Ground state of 4 logarithmic charges on the interval (0, 1) beside 2 fixed charges

4 classical unit charges move on the interval (0, 1), with the pair energy −ln|x − x′|. Each also has the energy U(x) = −(1/2) ln|x| − ln|x − 1|, from a charge 1/2 fixed at 0 and a charge 1 fixed at 1. Find the lowest energy E₀, and how close small clusters come to it from below.

Bounds are rounded outwards (lower ones down, upper ones up). Gaps come from the printed bounds.

With the order fixed, every term is convex, so the energy lies above its tangent plane and a stationary point is that sector's minimum. Following Stieltjes, let y = Π(x − x_i). The force on x_i from the other mobile charges is y″/(2y′), and must equal U′ = −(1/2)/x − 1/(x − 1). So (x² − x)y″ + (3x − 1)y′ vanishes at all 4 zeros of y, and is a multiple of y. The leading power fixes the factor as 24.

The operator acts as x ↦ 3x − 1, x² ↦ 8x² − 4x, x³ ↦ 15x³ − 9x², x⁴ ↦ 24x⁴ − 16x³. Matching powers from the top, each coefficient is the one before times −16/9, −9/16, −4/21, −1/24, so y is proportional to the shifted Jacobi polynomial 126x⁴ − 224x³ + 126x² − 24x + 1, with zeros at 0.057, 0.277, 0.584, 0.86.

The energy needs only symmetric functions. The discriminant Π(x_i − x_j)² is 2³·3⁻⁹·5³·7⁻⁴, while |y(0)| = 2⁻¹·3⁻²·7⁻¹ and |y(1)| = 2⁻¹·3⁻²·5·7⁻¹. So
E₀ = 7.5 ln 3 − 2.5 ln 5 + 3.5 ln 7,
which lies between 11.026682 and 11.026683.

Cluster bounds, for comparison. Averaging over all subsets of m charges, E is 12/(m(m − 1)) times the mean energy of a subset in the weaker field tU, with t = (m − 1)/3. The same equation gives a subset's minimum. The last column is the gap per pair, relative to the unit coupling.
m | t | polynomial | best positions | minimum | factor | lower bound | gap
2 | 1/3 | 27x² − 24x + 2 | 0.093, 0.796 | 1.34870 | 6 | 8.092 | 49%
3 | 2/3 | 81x³ − 108x² + 36x − 2 | 0.069, 0.426, 0.838 | 5.04517 | 2 | 10.090 | 16%